H₄³⁺ as a chain with a short middle bond: a lower bound from the local energy of a combination of Slater functions

An electron moves around these fixed nuclei, with positions (x, y, z) in bohr:
  1: charge 1 at (0, 0, −2.88)
  2: charge 1 at (0, 0, −0.8)
  3: charge 1 at (0, 0, 0.8)
  4: charge 1 at (0, 0, 2.88)
E is the ground-state energy. In atomic units, without the constant repulsion between the nuclei, H = −∇²/2 + V, where V is the sum over the nuclei of −(charge)/(distance from the nucleus). Write Δ for ∇².
A variational calculation with many Gaussians gives E ≈ −1.9504 (computed). The task is to prove a lower bound without a basis set.

Terms that are alike share a coefficient, and are written as sums:
  Σ is over all the nuclei
  Σ_A is over nuclei 1 and 4
  Σ_B is over nuclei 2 and 3
  Σ_K is over the pair (2, 3), 1.6 apart
  Σ_L is over the pairs (1, 2) and (4, 3), 2.1 apart
Inside a sum, a is the electron's distance from the first nucleus and b from the second. So |∇a| = 1 and Δa = 2/a, and c = ∇a·∇b is the cosine of the angle between the directions to the two nuclei. Also r² = x² + y² + z².

For a positive function P, which may have cusps but no kink across a surface, the local energy of φ = P is
  W = Hφ/φ = V − ΔP/(2P).
For any state ψ, integration by parts gives ⟨ψ|H − W|ψ⟩ = ∫|∇ψ − ψ∇φ/φ|²/2 ≥ 0, so E ≥ inf W (Barta's inequality). If P is a linear combination of fixed functions, W ≥ a given bound is one linear constraint on the coefficients for each point, so the best bound comes from linear programs, and needs no integrals. Only a few constraints are active. Adding a multiple of f to P changes W at the rate ((V − W)f − Δf/2)/P. The sum of these rates, weighted by the active constraints' Lagrange multipliers, is the rate at which the best bound starts to change, so it gives the coefficient's sign. The exception is an f that outgrows P far away, as a negative coefficient would then make P negative. Limits are for ε → 0⁺. Where W diverges, the constraint is that its leading coefficient is not negative, and the rates are those of that coefficient. The rates use the printed coefficients. Multipliers and optimized values are only computed. The multipliers add up to 1, apart from those where W diverges, and negligible ones are left out. “Proved” means that P > 0 and W ≥ the bound were verified for all configurations by interval arithmetic on boxes, with 1/r as a coordinate far away, and with each pole bounded through its coefficient. Proved bounds are rounded down, and the gaps and their percentages come from the bounds and E as printed.

Far away, W tends to −k²/2 if P falls off as exp(−kr), so the bound can only approach E if k ≤ √(−2E) ≈ 1.98. Start with equal orbitals on all the nuclei, P = Σ(exp(−1.7a)). At a nucleus, W has a pole with coefficient 1.7/P minus the charge. For one nucleus of each kind:
  nucleus 1: P ≈ 1.031, coefficient 0.649
  nucleus 2: P ≈ 1.097, coefficient 0.550
No pole is negative, and E ≥ −2.56 is proved, which leaves a gap of 0.61 to the computed E. W is lowest at (0, 0, 0), 0.80 from nuclei 2 and 3, which is constraint (1).

Each new term comes from a scan of simple ones, with exponents and constants sized from the variational calculation. Every candidate in turn is added, with all the coefficients roughly optimized, and is set aside if that fails or makes them very large. One of the rest is picked by how close its bound comes to the computed E, with a penalty for a long formula. The other candidates shown are sampled afterwards, favouring those that gain, but leaving out any that beat it or nearly tie. Pairs of the candidates shown are tried too, though some may be skipped. A pair is kept only if it looks clearly better than those tried that include the term picked and have no tiny coefficient. The search also tries dropping a term that it added earlier. These tries are reported only when they are adopted.

Round 1. About 70 candidates are tried for a term βf, including these:
  f = Σ_L((a² − b²) exp(−3a)), Δf = Σ_L((−18a + 6b²/a + 9a² − 9b² + 12bc) exp(−3a)).
  f = Σ_B(a² exp(−3a)), Δf = Σ_B((6 − 18a + 9a²) exp(−3a)).
  f = Σ_K(ab exp(−1.5a − 1.5b)), Δf = Σ_K((2a/b + 2b/a − 6a − 6b + 2c + 4.5ab − 3ac − 3bc + 4.5abc) exp(−1.5a − 1.5b)).
  f = Σ_B(a² exp(−6a)), Δf = Σ_B((6 − 36a + 36a²) exp(−6a)).
With all the coefficients optimized again:
  f | rate at (1) | best β | bound
  Σ_L((a² − b²) exp(−3a)) | −0.013 | no gain (meaning under about 1% of what is left to gain)
  Σ_B(a² exp(−3a)) | 0.31 | 1.2 | −2.25
  Σ_K(ab exp(−1.5a − 1.5b)) | 0.17 | 1.4 | −2.36
  Σ_B(a² exp(−6a)) | −0.016 | −2.9 | −2.51
Keep Σ_B(a² exp(−3a)), so that P = Σ(exp(−1.7a)) + β Σ_B(a² exp(−3a)).
With β = 1.3, E ≥ −2.26 is proved, which leaves a gap of 0.31.
At the optimum, the active constraints are:
  (1) (2.2, 0, 0), 2.3 from nuclei 2 and 3: multiplier 0.76
  (2) (0, 0, 0), 0.80 from nuclei 2 and 3: multiplier 0.24

Round 2. About 70 candidates are tried for a term γf, including these:
  f = z² exp(−3√(1 + r²)), Δf = (2 + 9r²z²/(1 + r²) + 3r²z²/((1 + r²)√(1 + r²)) − 21z²/√(1 + r²)) exp(−3√(1 + r²)).
  f = Σ_L(a² exp(−1.7b)), Δf = Σ_L((6 − 3.4a²/b + 2.89a² − 6.8ac) exp(−1.7b)). It outgrows P far away, so γ ≥ 0.
  f = Σ_K((a + b)² exp(−0.85a − 0.85b)), Δf = Σ_K((4(a + b)/a − 1.7(a + b)²/a + 4(a + b)/b − 1.7(a + b)²/b + 4(1 + c) − 6.8(1 + c)(a + b) + 1.445(1 + c)(a + b)²) exp(−0.85a − 0.85b)). It outgrows P far away, so γ ≥ 0.
  f = Σ_K(b exp(−1.7a) + a exp(−1.7b)), Δf = Σ_K((2/b − 3.4b/a + 2.89b − 3.4c) exp(−1.7a) + (2/a − 3.4a/b + 2.89a − 3.4c) exp(−1.7b)). It outgrows P far away, so γ ≥ 0.
  f = Σ_K(ab exp(−0.85a − 0.85b)), Δf = Σ_K((2a/b + 2b/a − 1.7a(2 + c) − 1.7b(2 + c) + 2c + 1.445ab(1 + c)) exp(−0.85a − 0.85b)). It outgrows P far away, so γ ≥ 0.
With all the coefficients optimized again:
  f | rates at (1), (2) | weighted sum | best γ | bound
  z² exp(−3√(1 + r²)) | −0.013, −0.073 | −0.027 | −2.6 | −2.220
  Σ_L(a² exp(−1.7b)) | 6.3, 3.4 | 5.6 | 0.0091 | −2.216
  Σ_K((a + b)² exp(−0.85a − 0.85b)) | 8.0, −1.9 | 5.6 | 0.0030 | −2.238
  Σ_K(b exp(−1.7a) + a exp(−1.7b)) | 0.82, −2.4 | 0.047 | no gain
  Σ_K(ab exp(−0.85a − 0.85b)) | 2.0, −0.095 | 1.5 | 0.013 | −2.236
Keep Σ_L(a² exp(−1.7b)), so that P = Σ(exp(−1.7a)) + β Σ_B(a² exp(−3a)) + γ Σ_L(a² exp(−1.7b)).
With γ = 0.009 and β = 1.4, E ≥ −2.23 is proved, which leaves a gap of 0.28.

Round 3. So far k = 1.7. Try other values in P = Σ(exp(−ka)) + β Σ_B(a² exp(−3a)) + γ Σ_L(a² exp(−kb)), optimizing the coefficients for each:
  k = 1.4: −2.254
  k = 1.5: −2.215
  k = 1.7: −2.216
  k = 1.8: −2.274
  k = 1.9: −2.372
Keep k = 1.5, so that P = Σ(exp(−1.5a)) + β Σ_B(a² exp(−3a)) + γ Σ_L(a² exp(−1.5b)).
With γ = 0.025 and β = 0.98, E ≥ −2.22 is proved, which leaves a gap of 0.27.
At the optimum, the active constraints are:
  (1) (0, 0, 1.85), 1.0 from nucleus 4: multiplier 0.54
  (2) (0, 0, 0), 0.80 from nuclei 2 and 3: multiplier 0.25
  (3) (0, 0, 0.5), 0.30 from nucleus 3: multiplier 0.21

Round 4. About 70 candidates are tried for a term δf, including these:
  f = Σ_B(exp(−1.5a)), Δf = Σ_B((2.25 − 3/a) exp(−1.5a)).
  f = Σ_K((a − b)² exp(−0.75a − 0.75b)), Δf = Σ_K((4(a − b)/a − 1.5(a − b)²/a − 4(a − b)/b − 1.5(a − b)²/b + 4(1 − c) + 1.125(1 + c)(a − b)²) exp(−0.75a − 0.75b)).
  f = Σ_L(exp(−1.5b)/(1 + a)), Δf = Σ_L((−3/(b(1 + a)) + 2.25/(1 + a) − 2/(a(1 + a)²) + 3c/(1 + a)² + 2/(1 + a)³) exp(−1.5b)).
  f = Σ_L(exp(−1.5a)/(1 + b)), Δf = Σ_L((−3/(a(1 + b)) + 2.25/(1 + b) − 2/(b(1 + b)²) + 3c/(1 + b)² + 2/(1 + b)³) exp(−1.5a)).
  f = Σ_L(exp(−0.75a − 1.5b)), Δf = Σ_L((−1.5/a − 3/b + 2.8125 + 2.25c) exp(−0.75a − 1.5b)).
  f = Σ_K(b exp(−1.5a) + a exp(−1.5b)), Δf = Σ_K((2/b − 3b/a + 2.25b − 3c) exp(−1.5a) + (2/a − 3a/b + 2.25a − 3c) exp(−1.5b)).
  f = Σ_L((a² − b²) exp(−3a)).
With all the coefficients optimized again:
  f | rates at (1), (2), (3) | weighted sum | best δ | bound
  Σ_B(exp(−1.5a)) | −0.030, −0.16, 0.44 | 0.036 | 0.23 | −2.212
  Σ_K((a − b)² exp(−0.75a − 0.75b)) | 0.093, −1.4, 0.48 | −0.20 | −0.11 | −2.190
  Σ_L(exp(−1.5b)/(1 + a)) | 0.19, −0.11, 0.068 | 0.089 | 3.2 | −2.129
  Σ_L(exp(−1.5a)/(1 + b)) | 0.20, −0.035, −0.059 | 0.087 | 0.33 | −2.205
  Σ_L(exp(−0.75a − 1.5b)) | 0.30, −0.11, −0.023 | 0.13 | 4.4 | −2.108
  Σ_K(b exp(−1.5a) + a exp(−1.5b)) | 0.45, −2.0, −1.2 | −0.51 | −0.056 | −2.180
  Σ_L((a² − b²) exp(−3a)) | 1.1, −0.0088, −0.018 | 0.59 | 0.051 | −2.202
Keep Σ_L(exp(−0.75a − 1.5b)), so that P = Σ(exp(−1.5a)) + β Σ_B(a² exp(−3a)) + γ Σ_L(a² exp(−1.5b)) + δ Σ_L(exp(−0.75a − 1.5b)).
With δ = 4, γ = 0.25 and β = 2, E ≥ −2.11 is proved, which leaves a gap of 0.16.
At the optimum, the active constraints are:
  (1) (1, 0, 2), 1.3 from nucleus 4: multiplier 0.483
  (2) (0, 0, 0), 0.80 from nuclei 2 and 3: multiplier 0.4
  (3) (0.3, 0, 0.9), 0.32 from nucleus 3: multiplier 0.11
  (4) (0, 0, 0.43), 0.37 from nucleus 3: multiplier 0.007

Round 5. About 70 candidates are tried for a term ηf, including these:
  f = Σ_K(exp(−0.75a − 0.75b)), Δf = Σ_K((−1.5/a − 1.5/b + 1.125 + 1.125c) exp(−0.75a − 0.75b)).
  f = Σ_K((a − b) exp(−1.5a) + (b − a) exp(−1.5b)), Δf = Σ_K((2/a − 2/b − 6 + 3b/a + 2.25a − 2.25b + 3c) exp(−1.5a) + (−2/a + 2/b − 6 + 3a/b − 2.25a + 2.25b + 3c) exp(−1.5b)).
  f = Σ_K((a − b)² exp(−0.75a − 0.75b)).
  f = Σ_L(exp(−3a − 3b)), Δf = Σ_L((−6/a − 6/b + 18 + 18c) exp(−3a − 3b)).
One more from the sample is left out, because its weighted sum of rates is unreliable.
With all the coefficients optimized again:
  f | rates at (1), (2), (3), (4) | weighted sum | best η | bound
  Σ_K(exp(−0.75a − 0.75b)) | −0.011, 0.10, −0.040, 0.058 | 0.031 | 2.2 | −2.040
  Σ_K((a − b) exp(−1.5a) + (b − a) exp(−1.5b)) | −0.046, 0.76, −0.95, 0.28 | 0.18 | 0.21 | −2.060
  Σ_K((a − b)² exp(−0.75a − 0.75b)) | 0.023, −0.50, 0.50, −0.043 | −0.13 | −0.29 | −2.083
  Σ_L(exp(−3a − 3b)) | −0.0014, −0.00019, 0.00046, −0.00087 | −0.00071 | −20 | −2.103
Keep Σ_K(exp(−0.75a − 0.75b)), so that P = Σ(exp(−1.5a)) + β Σ_B(a² exp(−3a)) + γ Σ_L(a² exp(−1.5b)) + δ Σ_L(exp(−0.75a − 1.5b)) + η Σ_K(exp(−0.75a − 0.75b)).
With η = 2, δ = 1.7, γ = 0.0007 and β = 0.63, E ≥ −2.042 is proved, which leaves a gap of 0.092.
At the optimum, the active constraints are:
  (1) (1.18, 0, 1.77), 1.5 from nucleus 3: multiplier 0.86
  (2) (0.15, 0, 0.46), 0.37 from nucleus 3: multiplier 0.1
  (3) (0.8, 0, 0), 1.1 from nuclei 2 and 3: multiplier 0.04

Round 6. The term Σ_L(a² exp(−1.5b)) now adds little, as the others alone can reach −2.040.
Drop it, so that P = Σ(exp(−1.5a)) + β Σ_B(a² exp(−3a)) + δ Σ_L(exp(−0.75a − 1.5b)) + η Σ_K(exp(−0.75a − 0.75b)).
With η = 2, δ = 1.6 and β = 0.6, E ≥ −2.043 is proved, which leaves a gap of 0.093.
At the optimum, the active constraints are:
  (1) (1.17, 0, 1.77), 1.5 from nucleus 3: multiplier 0.86
  (2) (0.16, 0, 0.46), 0.38 from nucleus 3: multiplier 0.1
  (3) (0.8, 0, 0), 1.1 from nuclei 2 and 3: multiplier 0.04

Round 7. About 70 candidates are tried for a term γf, including these:
  f = Σ_K(ab exp(−1.5a − 1.5b)).
  f = z² exp(−1.5√(3 + r²))/(3 + r²), Δf = (2/(3 + r²) − 10.5z²/((3 + r²)√(3 + r²)) − 14z²/(3 + r²)² + 2.25r²z²/(3 + r²)² + 7.5r²z²/((3 + r²)²√(3 + r²)) + 8r²z²/(3 + r²)³) exp(−1.5√(3 + r²)).
  f = Σ_A(a exp(−3a)), Δf = Σ_A((2/a − 12 + 9a) exp(−3a)).
  f = Σ_L((a² − b²) exp(−3a)).
  f = Σ_L(exp(−1.5b)/(3 + a)), Δf = Σ_L((−3/(b(3 + a)) + 2.25/(3 + a) − 2/(a(3 + a)²) + 3c/(3 + a)² + 2/(3 + a)³) exp(−1.5b)).
  f = Σ_L((a − b) exp(−1.5a)), Δf = Σ_L((2/a − 2/b − 6 + 3b/a + 2.25a − 2.25b + 3c) exp(−1.5a)).
  f = Σ_A(a² exp(−1.5a)), Δf = Σ_A((6 − 9a + 2.25a²) exp(−1.5a)). It outgrows P far away, so γ ≥ 0.
With all the coefficients optimized again:
  f | rates at (1), (2), (3) | weighted sum | best γ | bound
  Σ_K(ab exp(−1.5a − 1.5b)) | −0.0080, −0.063, 0.054 | −0.011 | −2.2 | −2.033
  z² exp(−1.5√(3 + r²))/(3 + r²) | 0.018, −0.0060, −0.018 | 0.014 | 7.3 | −2.012
  Σ_A(a exp(−3a)) | −0.035, −0.0052, −0.0026 | −0.031 | −0.71 | −2.021
  Σ_L((a² − b²) exp(−3a)) | 0.18, −0.0095, −0.0052 | 0.15 | 0.046 | −2.034
  Σ_L(exp(−1.5b)/(3 + a)) | 0.0040, 0.00096, −0.027 | 0.0025 | 1.5 | −2.039
  Σ_L((a − b) exp(−1.5a)) | 0.35, −0.074, −0.030 | 0.29 | 0.20 | −2.001
  Σ_A(a² exp(−1.5a)) | 0.47, −0.29, −0.082 | 0.37 | 0.10 | −2.023
Keep Σ_L((a − b) exp(−1.5a)), so that P = Σ(exp(−1.5a)) + β Σ_B(a² exp(−3a)) + δ Σ_L(exp(−0.75a − 1.5b)) + η Σ_K(exp(−0.75a − 0.75b)) + γ Σ_L((a − b) exp(−1.5a)).
With γ = 0.2, η = 2, δ = 0.6 and β = 0.46, E ≥ −2.003 is proved, which leaves a gap of 0.053.
At the optimum, the active constraints are:
  (1) (0.41, 0, 0.66), 0.43 from nucleus 3: multiplier 0.45
  (2) (0.91, 0, 1.47), 1.1 from nucleus 3: multiplier 0.4
  (3) (0.8, 0, 0), 1.1 from nuclei 2 and 3: multiplier 0.15
  (4) (ε, 0, 2.88), on nucleus 4: the coefficient of 1/ε in W, multiplier 0.026

Round 8. About 70 candidates are tried for a term ζf, including these:
  f = Σ_A(a exp(−1.5a)), Δf = Σ_A((2/a − 6 + 2.25a) exp(−1.5a)). It outgrows P far away, so ζ ≥ 0.
  f = Σ_L(exp(−3a − 3b)).
  f = Σ_B(a² exp(−6a)).
  f = Σ_L(ab exp(−0.75a − 0.75b)), Δf = Σ_L((2a/b + 2b/a − 3a − 3b + 2c + 1.125ab − 1.5ac − 1.5bc + 1.125abc) exp(−0.75a − 0.75b)). It outgrows P far away, so ζ ≥ 0.
  f = z² exp(−3√(3 + r²)), Δf = (2 + 9r²z²/(3 + r²) + 3r²z²/((3 + r²)√(3 + r²)) − 21z²/√(3 + r²)) exp(−3√(3 + r²)).
  f = Σ_L(exp(−1.5a − 1.5b)), Δf = Σ_L((−3/a − 3/b + 4.5 + 4.5c) exp(−1.5a − 1.5b)).
With all the coefficients optimized again:
  f | rates at (1), (2), (3), (4) | weighted sum | best ζ | bound
  Σ_A(a exp(−1.5a)) | −0.13, 0.047, −0.055, −1.5 | −0.087 | no gain
  Σ_L(exp(−3a − 3b)) | −0.0017, −0.0018, −0.00014, 0.0056 | −0.0014 | −6.6 | −1.995
  Σ_B(a² exp(−6a)) | 0.064, −0.013, −0.017, −0.000024 | 0.021 | 0.23 | −1.998
  Σ_L(ab exp(−0.75a − 0.75b)) | −0.49, 0.18, −0.0067, −0.66 | −0.17 | no gain
  z² exp(−3√(3 + r²)) | 0.00078, 0.0033, −0.0040, −0.00051 | 0.0011 | 13 | −1.996
  Σ_L(exp(−1.5a − 1.5b)) | −0.015, −0.00033, −0.014, 0.031 | −0.0082 | −1.3 | −1.993
Keep Σ_L(exp(−1.5a − 1.5b)), so that P = Σ(exp(−1.5a)) + β Σ_B(a² exp(−3a)) + δ Σ_L(exp(−0.75a − 1.5b)) + η Σ_K(exp(−0.75a − 0.75b)) + γ Σ_L((a − b) exp(−1.5a)) + ζ Σ_L(exp(−1.5a − 1.5b)).
With ζ = −1.3, γ = 0.177, η = 2.8, δ = 1.76 and β = 0.5, E ≥ −1.995 is proved, which leaves a gap of 0.045.

In all, P = Σ(exp(−1.5a)) + 0.5 Σ_B(a² exp(−3a)) + 1.76 Σ_L(exp(−0.75a − 1.5b)) + 2.8 Σ_K(exp(−0.75a − 0.75b)) + 0.177 Σ_L((a − b) exp(−1.5a)) − 1.3 Σ_L(exp(−1.5a − 1.5b))
gives E ≥ −1.995. The gap is 2.3% of the binding energy, −E.